Spin conditions in density-matrix bounds: HOP⁺ with O–H at 1.7 Å, (5e, 5o)

The model geometry is Cs, with these bond lengths in Å: P–O 1.55; O–H 0.98. Angle: H–O–P 128°. From there O–H is set to 1.7 Å, the pieces moving rigidly. H is the Coulomb Hamiltonian of 5 electrons in the 5 natural orbitals of a ²A′ CASSCF/def2-SVP solution, with 9 inner orbitals (7 a′, 2 a″) kept full. This finite model is defined by its integrals in double precision, and its lower bounds say nothing about the continuum.

Orbitals (Cs labels; main atomic weights):
1 (a′): on P; P 3s 73%, P 3p 19%
2 (a′): mixed; O 2p 65%, P 3p 19%
3 (a′): nonbonding; P 3p 51%, H 1s 45%
4 (a′): σ*(O–H); H 1s 39%, O 2p 31%
5 (a″): P 3pπ

The determinant Φ with occupations |22100⟩ and unpaired spins up lies at −415.5307 hartree. E is H's lowest doublet eigenvalue, in millihartree (mEh) from there, and −E will be called the correlation energy. How much does each way of imposing the spin tighten the lower bound, and can the bounds order the doublet and the quartet of this H?

Energy bounds are rounded outwards (lower ones down, upper ones up). The gaps and percentages that follow come from the printed numbers, and are rounded up where marked ≤.

⟨H⟩ is linear in the one- and two-electron density matrices (the moments), so its minimum under conditions that every state obeys is a lower bound, here certified in interval arithmetic. The minimizing moments are called the optimum. With annihilators a, occupations n = a†a and their total N, ⟨B†B⟩ ≥ 0 for any linear combination B of monomials aa (D), a†a† (Q) or a†a (G). For aaa (T1) or a†aa (T2), the three-electron terms cancel in ⟨B†B + BB†⟩ ≥ 0. T2′ is ⟨B†B + CC†⟩ ≥ 0, where C is of type a†aa and B adds single annihilators to it.

Full CI (40 ²A′ functions) gives a state Ψ with the leading weights |22100⟩ 0.876, |21110⟩ 0.062, |20120⟩ 0.040, |02102⟩ 0.017, |01112⟩ 0.0013, |21020⟩ 0.0010 and occupations 1.958, 1.854, 0.999, 0.149, 0.040. Ψ proves E ≤ −78.720 and is numerically exact, so a lower bound's gap to that is its own slack. The lowest quartet (⁴A′, led by |21110⟩ 0.979, |01112⟩ 0.020) is at most 97.986 and the lowest sextet (⁶A″, led by |11111⟩ 1.00) is at most 320.8.

With only ⟨X(N − 5)⟩ = 0, for X = 1 or a†a, every spin is admitted. ⟨X(S_z − 1/2)⟩ = 0 admits every S ≥ 1/2. ⟨S²⟩ = 3/4 can also be put on spin-averaged moments. One can also fix ⟨S²⟩ together with any S_z of the doublet. In the top component, S_z = 1/2, which is Ψ's and has 3 ↑ and 2 ↓ electrons, ⟨S₋S₊⟩ = 3/4 − 1/2×3/2 = 0, so ⟨XS₊⟩ = 0 as well.

Lower bounds on E, with gaps over the correlation energy:
imposed | moments | DQG | DQG+T1 | DQG+T1+T2′ | seconds | ⟨S²⟩ at DQG
no spin | 118 | −87.88 (12%) | −79.783 (1.4%) | −78.762 (0.053%) | 0.02/0.04/0.2 | 0.64
S², averaged | 118 | −87.41 (11%) | −79.714 (1.3%) | −78.762 (0.053%) | 0.02/0.04/0.2 | 0.75
S_z = 1/2 alone | 273 | −79.901 (1.5%) | −78.787 (0.085%) | −78.722 (≤ 0.0026%) | 0.09/0.2/0.7 | 0.76
S², S_z = 1/2, S₊ | 273 | −79.817 (1.4%) | −78.783 (0.080%) | −78.722 (≤ 0.0026%) | 0.1/0.2/0.6 | 0.75

The top component closes 87% of the averaged DQG gap.

With S_z = 1/2 alone, the DQG optimum breaks ⟨XS₊⟩ = 0 for X = a†₃↓a₃↑.
term of XS₊ | Ψ | that optimum
a†₁↑a†₃↓a₃↑a₁↓ | 0.000 | 0.001
a†₂↑a†₃↓a₃↑a₂↓ | −0.021 | −0.021
n₃↓ − n₃↑n₃↓ | 0.042 | 0.044
a†₃↓a†₄↑a₄↓a₃↑ | −0.021 | −0.021
a†₃↓a†₅↑a₅↓a₃↑ | 0.000 | 0.002
sum | 0.000 | 0.005

Even in the top component, the DQG optimum violates T1, for example on orbitals 1 [on P] and 3 [nonbonding]. For B = a₃↓a₃↑a₁↑ (braces are anticommutators), {B†, B} = n₁↑n₃↑n₃↓ + (1−n₁↑)(1−n₃↑)(1−n₃↓) = 1 − n₁↑ − n₃↑ − n₃↓ + n₁↑n₃↑ + n₁↑n₃↓ + n₃↑n₃↓ has the rounded mean 0.000 in Ψ, but −0.005 in that optimum. Alone, this inequality gives E ≥ −79.788, closing 2.6% of the gap.

There too, the DQG optimum violates T2, for example on orbitals 3 [nonbonding] and 5 [P 3pπ]. For B = a†₅↑a₃↓a₃↑, {B†, B} = n₃↑n₃↓(1−n₅↑) + (1−n₃↑)(1−n₃↓)n₅↑ = n₅↑ + n₃↑n₃↓ − n₃↑n₅↑ − n₃↓n₅↑ has the mean 0.001 in Ψ, but −0.004 in that optimum. Alone, this inequality gives E ≥ −79.800, closing 1.5% of the gap.

With averaged moments, the DQG optimum violates T1, for example on orbitals 2 [mixed], 3 [nonbonding] and 4 [σ*(O–H)]. For B = a₄↑a₃↑a₂↑, {B†, B} = n₂↑n₃↑n₄↑ + (1−n₂↑)(1−n₃↑)(1−n₄↑) = 1 − n₂↑ − n₃↑ − n₄↑ + n₂↑n₃↑ + n₂↑n₄↑ + n₃↑n₄↑ has the mean 0.001 in the averaged Ψ, but −0.012 in that optimum.

The quartet is bounded with averaged moments and ⟨S²⟩ = 15/4. With the top component's bounds and the two trial energies, that encloses its height above the doublet.
conditions | quartet ≥ | at least | at most
DQG | 56.6 | 56.6 − (−78.720) = 135.320 | 97.986 − (−79.817) = 177.803
DQG+T1 | 69.5 | 69.5 − (−78.720) = 148.220 | 97.986 − (−78.783) = 176.769
DQG+T1+T2′ | 70.6 | 70.6 − (−78.720) = 149.320 | 97.986 − (−78.722) = 176.708
DQG proves that the doublet is the lower of the two in these orbitals, and the last rung pins the splitting to a width of 27.388, or 15% of the trial energies' difference.